Order of two Bloch levels at K in a hexagonal lattice with space group P6₃mc

A particle in the infinite continuum has H = −∇² + V, with

V = 0.1 C₁ + 0.2 C₂
C₁ = [sin x − sin y − sin(x − y)] sin z
C₂ = sin 2z

The coordinates are the phases bᵢ·r of the cell's reciprocal basis, so ∇² = ∂x² + ∂x∂y + ∂y² + 0.5∂z², with energies in units of ħ²b₁²/2m. Reciprocal vectors G = (h, j, l) have integer entries, and |G|² = h² + hj + j² + 0.5l².

At Bloch vectors ±k, with k = (1/3, 1/3, 0), sector A is even under (x, y, z) → (−x, −x + y, z + π), and odd under (−x + y, y, z). Sector B is even under (x, x − y, z), and odd under (−x, −x + y, z + π). Bound their lowest levels, E_A and E_B, and Δ = E_B − E_A.

Bounds are rounded outwards (lower ones down, upper ones up). Percentages, and bounds on Δ for this V, come from the printed numbers.

Term by term V ≥ −(0.1×3 + 0.2×1) = −0.5, and subdividing the cell proves V ≥ v = −0.401.

Sector A has symmetrized waves of kinetic energy 1/3, 4/3, 7/3, …, of which six are needed.

function | kinetic energy t | mean square
f₁ = sin(2x/3 − y/3) − sin(x/3 − 2y/3) − sin(x/3 + y/3) | 1/3 | 3/2
f₂ = [sin(2x/3 − y/3) − sin(x/3 − 2y/3) − sin(x/3 + y/3)] sin 2z | 7/3 | 3/4
f₃ = [cos(5x/3 − 4y/3) − cos(5x/3 − y/3) − cos(4x/3 − 5y/3) + cos(4x/3 + y/3) + cos(x/3 − 5y/3) − cos(x/3 + 4y/3)] cos z | 17/6 | 3/2
f₄ = [cos(5x/3 − 4y/3) − cos(5x/3 − y/3) − cos(4x/3 − 5y/3) + cos(4x/3 + y/3) + cos(x/3 − 5y/3) − cos(x/3 + 4y/3)] sin z | 17/6 | 3/2
f₅ = [cos(5x/3 − 4y/3) − cos(5x/3 − y/3) − cos(4x/3 − 5y/3) + cos(4x/3 + y/3) + cos(x/3 − 5y/3) − cos(x/3 + 4y/3)] cos 3z | 41/6 | 3/2
f₆ = [sin(2x/3 − y/3) − sin(x/3 − 2y/3) − sin(x/3 + y/3)] cos 4z | 25/3 | 3/4

C₁f₁ = (1/2) f₄
C₂f₁ = f₂
Vf₁ = 0.2 f₂ + 0.05 f₄
C₁f₂ = (1/4) f₃ − (1/4) f₅
C₂f₂ = (1/2) f₁ − (1/2) f₆
Vf₂ = 0.1 f₁ + 0.025 f₃ − 0.025 f₅ − 0.1 f₆

So f₁ has energy θ = 1/3, and squared couplings (after normalization) w₂ = 0.2²/2 = 0.02 and w₄ = 0.05² = 0.0025. Orthogonal to f₁ and f₂, H ≥ t + v ≥ 4/3 − 0.401 = 2797/3000. So E = 0.3221 is a lower bound if the Schur complement of H − E on f₁ and f₂ is nonnegative. Each other function lowers that by at most the product of its couplings over t + v − E, which leaves 3/2 × [[a, b], [b, c]], with
a = 337/30000 − 0.0025/(63307/30000) ≥ 0.01004
c = 60337/60000 − 0.000625/(63307/30000) − 0.000625/(183307/30000) − 0.005/(228307/30000) ≥ 1.00456
b = 0.1
As a > 0 and ac ≥ b², E_A ≥ 0.3221. From above, f₁ + u f₂ has energy (1/3 + 0.2 u + (7/6) u²)/(1 + 0.5 u²), and u = −0.1 gives E_A ≤ 0.3234.

Sector B starts at t = 1/3, 5/6, 5/6, …, of which 21 are needed.

function | t | mean square
g₁ = sin(2x/3 − y/3) + sin(x/3 + y/3) | 1/3 | 1
g₂ = cos(2x/3 − y/3) cos z + cos(x/3 + y/3) cos z | 5/6 | 1/2
g₃ = cos(2x/3 − y/3) sin z + cos(x/3 + y/3) sin z | 5/6 | 1/2
g₄ = cos(x/3 − 2y/3) cos z | 5/6 | 1/4
g₅ = cos(x/3 − 2y/3) sin z | 5/6 | 1/4
g₆ = cos(4x/3 − 2y/3) cos z + cos(2x/3 + 2y/3) cos z | 11/6 | 1/2
g₇ = cos(4x/3 − 2y/3) sin z + cos(2x/3 + 2y/3) sin z | 11/6 | 1/2
g₈ = cos(2x/3 − 4y/3) cos z | 11/6 | 1/4
g₉ = cos(2x/3 − 4y/3) sin z | 11/6 | 1/4
g₁₀ = sin(2x/3 − y/3) sin 2z + sin(x/3 + y/3) sin 2z | 7/3 | 1/2
g₁₁ = cos(5x/3 − y/3) cos z + cos(4x/3 + y/3) cos z | 17/6 | 1/2
g₁₂ = cos(5x/3 − y/3) sin z + cos(4x/3 + y/3) sin z | 17/6 | 1/2
g₁₃ = cos(5x/3 − 4y/3) cos z + cos(x/3 + 4y/3) cos z | 17/6 | 1/2
g₁₄ = cos(5x/3 − 4y/3) sin z + cos(x/3 + 4y/3) sin z | 17/6 | 1/2
g₁₅ = cos(2x/3 − y/3) cos 3z + cos(x/3 + y/3) cos 3z | 29/6 | 1/2
g₁₆ = cos(x/3 − 2y/3) cos 3z | 29/6 | 1/4
g₁₇ = cos(4x/3 − 2y/3) cos 3z + cos(2x/3 + 2y/3) cos 3z | 35/6 | 1/2
g₁₈ = cos(2x/3 − 4y/3) cos 3z | 35/6 | 1/4
g₁₉ = cos(5x/3 − y/3) cos 3z + cos(4x/3 + y/3) cos 3z | 41/6 | 1/2
g₂₀ = cos(5x/3 − 4y/3) cos 3z + cos(x/3 + 4y/3) cos 3z | 41/6 | 1/2
g₂₁ = sin(2x/3 − y/3) cos 4z + sin(x/3 + y/3) cos 4z | 25/3 | 1/2

C₁g₁ = (1/2) g₃ − g₅ + (1/2) g₇ − g₉ − (1/2) g₁₂ + (1/2) g₁₄
C₂g₁ = g₁₀
Vg₁ = 0.05 g₃ − 0.1 g₅ + 0.05 g₇ − 0.1 g₉ + 0.2 g₁₀ − 0.05 g₁₂ + 0.05 g₁₄
C₁g₁₀ = (1/4) g₂ − (1/2) g₄ + (1/4) g₆ − (1/2) g₈ − (1/4) g₁₁ + (1/4) g₁₃ − (1/4) g₁₅ + (1/2) g₁₆ − (1/4) g₁₇ + (1/2) g₁₈ + (1/4) g₁₉ − (1/4) g₂₀
C₂g₁₀ = (1/2) g₁ − (1/2) g₂₁
Vg₁₀ = 0.1 g₁ + 0.025 g₂ − 0.05 g₄ + 0.025 g₆ − 0.05 g₈ − 0.025 g₁₁ + 0.025 g₁₃ − 0.025 g₁₅ + 0.05 g₁₆ − 0.025 g₁₇ + 0.05 g₁₈ + 0.025 g₁₉ − 0.025 g₂₀ − 0.1 g₂₁

Here θ = 1/3, and w₃ = 0.05²/2 = 0.00125, w₅ = 0.1²/4 = 0.0025, w₇ = 0.05²/2 = 0.00125, w₉ = 0.1²/4 = 0.0025, w₁₀ = 0.2²/2 = 0.02, w₁₂ = 0.05²/2 = 0.00125 and w₁₄ = 0.05²/2 = 0.00125. Keeping g₁ and g₁₀, with E = 0.2922 below 5/6 − 0.401:
a = 617/15000 − 0.00375/(1051/7500) − 0.00375/(8551/7500) − 0.0025/(16051/7500) ≥ 0.00991
c = 30617/30000 − 0.0009375/(1051/7500) − 0.0009375/(8551/7500) − 0.000625/(16051/7500) − 0.0009375/(31051/7500) − 0.0009375/(38551/7500) − 0.000625/(46051/7500) − 0.005/(57301/7500) ≥ 1.01159
b = 0.1
As a > 0 and ac ≥ b², E_B ≥ 0.2922. From above, g₁ + u g₁₀ has energy (1/3 + 0.2 u + (7/6) u²)/(1 + 0.5 u²), and u = −0.1 gives E_B ≤ 0.3234.

So far −0.0312 ≤ Δ ≤ 0.0013, which leaves the order open. Now let P project on a sector's n functions of least kinetic energy, listed above or not. Ritz's upper bound ignores the rest. Schur's lower bound keeps the couplings to them, but lowers V to −0.401 among them. Aronszajn's lowers W = V + 0.401 ≥ 0 to WP(PWP)⁻¹PW, and also bounds the second level, which Temple's inequality needs.

sector | n | Ritz (upper) | Schur | Aronszajn | Temple | (upper − best lower)/splitting | time
A | 1 | 0.334 | 0.319 | 0.320 | 0.295 | 136% | 4 ms
A | 5 | 0.3234 | 0.3221 | 0.3222 | 0.3208 | 12% | 4 ms
A | 12 | 0.322383 | 0.322372 | 0.322372 | 0.322310 | 0.11% | 4 ms
A | 29 | 0.32237263 | 0.32237261 | 0.32237261 | 0.32237259 | 0.00019% | 5 ms
B | 1 | 0.334 | 0.290 | 0.293 | 0.030 | 399% | 4 ms
B | 5 | 0.326 | 0.308 | 0.309 | 0.259 | 165% | 4 ms
B | 15 | 0.3132 | 0.3119 | 0.3119 | 0.3061 | 13% | 5 ms
B | 42 | 0.312108 | 0.312087 | 0.312087 | 0.311805 | 0.20% | 8 ms
B | 93 | 0.31208852 | 0.31208847 | 0.31208847 | 0.31208747 | 0.00049% | 19 ms

Hence −0.01028416 ≤ Δ ≤ −0.01028409, and B is lower. Among all the levels at this k (uncertified), E_A is band 3 and E_B is shared by bands 1 and 2.

First-order perturbation theory gives Δ = 0, missing the splitting. Second order gives 1/3 − 0.02/2 − 0.0025/2.5 ≈ 0.3223333 for A, which is provably too low, by about 0.38% of |Δ|. For B it gives 1/3 − 0.00375/0.5 − 0.00375/1.5 − 0.02/2 − 0.0025/2.5 ≈ 0.3123333, which is provably too high, by about 2.4% of |Δ|.

With λV in place of V, the two unrounded second-order sums predict Δ ≈ −0.01 λ².

λ | predicted | certified Δ
−1 | −0.0100 | [−0.0103, −0.0102]
0.25 | −0.000625 | [−0.000627, −0.000626]
0.5 | −0.00250 | [−0.00252, −0.00251]
1 | −0.0100 | [−0.0103, −0.0102]
2 | −0.0400 | [−0.0438, −0.0437]
4 | −0.160 | [−0.183, −0.182]